Is there a gap in a qubit chain with the move 0011 ↔ 1100?

Each site of an infinite chain has the states |0⟩, |1⟩, and H = Σhᵢ, where hᵢ acts on 4 consecutive sites as P₁ + P₂, with orthogonal projectors on
P₁: |0011⟩ − |1100⟩
P₂: |1001⟩
Bound Δ, the infimum of the positive spectrum over all finite defects and domain walls between zero-energy states.

All bounds are rounded outwards (lower ones down, upper ones up).

The moves conserve the count N(1). Up to period 3, the repeating patterns on which no term acts are 0, 1, 01 and 011.

On 5 sites, h₁+h₂ splits the strings on which it acts into connected classes:
00011 01100 (and 1 more with this spectrum): [[1,−1], [−1,1]]/2, eigenvalues 0, 1
00111 11001 (and 1 more with this spectrum): [[1,−1], [−1,3]]/2, characteristic polynomial 2x² − 4x + 1, eigenvalues (2 − √2)/2, (2 + √2)/2
01001 (and 1 more with this spectrum): 1

On 7 sites, h₁+h₂+h₃+h₄ has these classes:
0000011 0001100 0110000 (and 2 more with this spectrum): [[1,−1,0], [−1,2,−1], [0,−1,1]]/2, eigenvalues 0, 1/2, 3/2
0000111 0011001 1100001 (and 3 more with this spectrum): [[1,−1,0], [−1,4,−1], [0,−1,1]]/2, characteristic polynomial (2x − 1)(2x² − 5x + 1), eigenvalues (5 − √17)/4, 1/2, (5 + √17)/4
0001001 (and 9 more with this spectrum): 1
0001101 0110001 (and 3 more with this spectrum): [[1,−1], [−1,1]]/2, eigenvalues 0, 1
0001110 0110010 (and 5 more with this spectrum): [[1,−1], [−1,3]]/2, characteristic polynomial 2x² − 4x + 1, eigenvalues (2 − √2)/2, (2 + √2)/2
0010011 0011100 1100100: [[3,−1,0], [−1,2,−1], [0,−1,3]]/2, eigenvalues 1/2, 3/2, 2
0011111 1100111 1111001 (and 1 more with this spectrum): [[1,−1,0], [−1,4,−1], [0,−1,3]]/2, characteristic polynomial 4x³ − 16x² + 17x − 4, eigenvalues 0.329, 1.26, 2.41
0100111 0111001 (and 1 more with this spectrum): [[3,−1], [−1,3]]/2, eigenvalues 1, 2
1001001: 2

Lower bounds. Let εₘ be the least nonzero level of m consecutive terms with open ends. Terms more than 3 apart commute, so their products are ≥ 0, and ‖h‖ ≤ 1. Squaring the block and adding its translates, as Knabe did, then gives Δ ≥ (mεₘ − 3²)/(m − 3), which no length below makes positive. A semidefinite program also looks for a γ for which H² − γH splits into positive m-term pieces and positive distant products, so Δ ≥ γ.
m | largest matrix | εₘ ≥ | in the class of | unknowns in the program | γ | seconds
4 | 3 | 0.2192 | 0000111 | 32 | fails (≈ −0.67) | 0.04
5 | 6 | 0.1339 | 00110111 | 90 | fails (≈ −0.033) | 0.07
6 | 6 | 0.1254 | 000000111 | 236 | fails (≈ −0.020) | 0.1
7 | 10 | 0.1254 | 0000000111 | – | not run | 0.1
8 | 10 | 0.0743 | 00000000111 | – | not run | 0.2
9 | 20 | 0.0743 | 000000000111 | – | not run | 0.3

Upper bounds. H maps a finite defect in such patterns only to other shapes and positions of it, and any positive level among these is at least Δ (z is the Bloch phase per step, tried at ±1). A search of hundreds of defects for low levels gave these examples:
- …111 00 111… only hops, in steps of 2. On it 2H = 4 − z − z⁻¹. At z = 1 this is 1.
- …0101 10 0101… and …1010 0011 1010… form a closed class, which stays in place. On it 2H = [[3,−1], [−1,1]]. Here the lowest level is (2 − √2)/2 ≤ 0.2929.
- …000 11 000… only hops, in steps of 2. On it 2H = 2 − z − z⁻¹. Its rank is 0 at z = 1 but 1 at z = −1. So a band rises continuously from zero, as about 2.0 times the squared change in wave number.

Hence Δ = 0, and no block of any length could give a positive bound.